Two-mode Rabi model: can a converged truncation be trusted?

A doublet (σz = ±1, σ₊ = σ₋† = |↑⟩⟨↓|) couples to untruncated oscillators a and b. In units of a's quantum,
H = a†a + b†b + 6σz + 0.96(ab + a†b†)(σ₊ + σ₋).
Among the states that H connects to |1,0,↓⟩ (one quantum in a, none in b), the lowest level seems to settle when a few are kept. Is that plateau the sector's ground energy?

Bounds are rounded outwards (lower ones down, upper ones up). Gaps and percentages come from the printed numbers, and the percentage for the plateau is rounded up.

abσ₊ annihilates |1,0,↓⟩, and a†b†σ₊ and a†b†σ₋ alternately generate |1,0,↓⟩, |2,1,↑⟩, |3,2,↓⟩, |4,3,↑⟩, |5,4,↓⟩, …. In this chain d(n) = ⟨n|H|n⟩ and β(n) = ⟨n−1|H|n⟩², counting sites from 0.
|2j+1,2j,↓⟩: d(2j) = (2j+1) + 2j − 6 = 4j − 5, β(2j) = 0.9216(2j+1)(2j).
|2j+2,2j+1,↑⟩: d(2j+1) = (2j+2) + (2j+1) + 6 = 4j + 9, β(2j+1) = 0.9216(2j+2)(2j+1).
Thus d = −5, 9, −1, 13, 3, 17, 7, 21, … and β = 0, 1.8432, 5.5296, 11.0592, 18.432, 27.648, 38.7072, 51.6096, ….

Cut after sites 1, 2, 3, 4, 6 and 8, the chain gives the upper bounds −5.1304417, −5.1438932, −5.1464817, −5.1469331, −5.1470533 and −5.1470597.

Further along, a flat wave of alternating sign has about this energy:
n | (d(n) + d(n+1))/2 | β(n+1) | β(n+2) | mean d minus both √β
2 | 6 | 11.0592 | 18.432 | −1.62
4 | 10 | 27.648 | 38.7072 | −1.48
10 | 22 | 121.6512 | 143.7696 | −1.02
20 | 42 | 425.7792 | 466.3296 | −0.229
40 | 82 | 1586.9952 | 1664.4096 | 1.37
100 | 202 | 9494.3232 | 9682.3296 | 6.16
200 | 402 | 37418.8032 | 37791.1296 | 14.2
400 | 802 | 148563.7632 | 149304.7296 | 30.2

For any weight q > 0, a link can lower the energy by at most qψ(n)² + (β/q)ψ(n−1)², by a completed square. So H ≥ diag R, with R(n) = d(n) − q(n) − β(n+1)/q(n+1) and q(0) = 0. The weights q(2j) = 0.9(2j+1) and q(2j+1) = 0.96(2j+2) give, for n ≥ 1,
R(2j) = 4j − 5 − 0.9(2j+1) − 0.96(2j+1) = 0.28j − 6.86,
R(2j+1) = 4j + 9 − 0.96(2j+2) − 1.024(2j+2) = 0.032j + 5.032.
So the lowest energy is E ≥ R(2) = −6.58.

Now keep up to 13 sites exact. Beyond site 12, R(n) ≥ R(14) = −4.9 ≥ x = −5.14708, so there the pivots of H − x, eliminated inwards by p(n) = d(n) − x − β(n+1)/p(n+1), are at least q(n). From q(13) = 13.44, rounding down:
p(12): 24.14708 − 167.7312/13.44 → 11.66708
p(11): 34.14708 − 143.7696/11.66708 → 21.8244
p(10): 20.14708 − 121.6512/21.8244 → 14.57298
p(9): 30.14708 − 101.376/14.57298 → 23.19064
p(8): 16.14708 − 82.944/23.19064 → 12.57046
p(7): 26.14708 − 66.3552/12.57046 → 20.86841
p(6): 12.14708 − 51.6096/20.86841 → 9.67398
p(5): 22.14708 − 38.7072/9.67398 → 18.14591
p(4): 8.14708 − 27.648/18.14591 → 6.62343
p(3): 18.14708 − 18.432/6.62343 → 15.36423
p(2): 4.14708 − 11.0592/15.36423 → 3.42727
p(1): 14.14708 − 5.5296/3.42727 → 12.53366
p(0): 0.14708 − 1.8432/12.53366 → 0.00002
All are positive, so E ≥ −5.14708. Each row below is a separate certificate, whose pivots keep more digits than the worked ones. With S = d(0) − E ≈ 0.147:
last site kept | lower (pivots) | upper (chain cut there) | gap/S | time
1 | −6.58 (tail) | −5.13 | 9.9 | 4 ms
2 | −6.30 (tail) | −5.14 | 7.9 | 4 ms
4 | −6.02 (tail) | −5.14 | 6.0 | 4 ms
7 | −5.74 (tail) | −5.14 | 4.1 | 3 ms
9 | −5.46 (tail) | −5.14 | 2.2 | 6 ms
12 | −5.147060211 | −5.147060195 | 1.1e-7 | 6 ms
(tail): set by the least R further out.

So the plateau is the lowest level, to within 0.0004% of S. The last trial state peaks on site 0, |1,0,↓⟩, with ⟨a†a⟩ ≈ 1.02, ⟨b†b⟩ ≈ 0.0236 and ⟨σz⟩ ≈ −0.976 (uncertified). The first bound is short by 975% of S.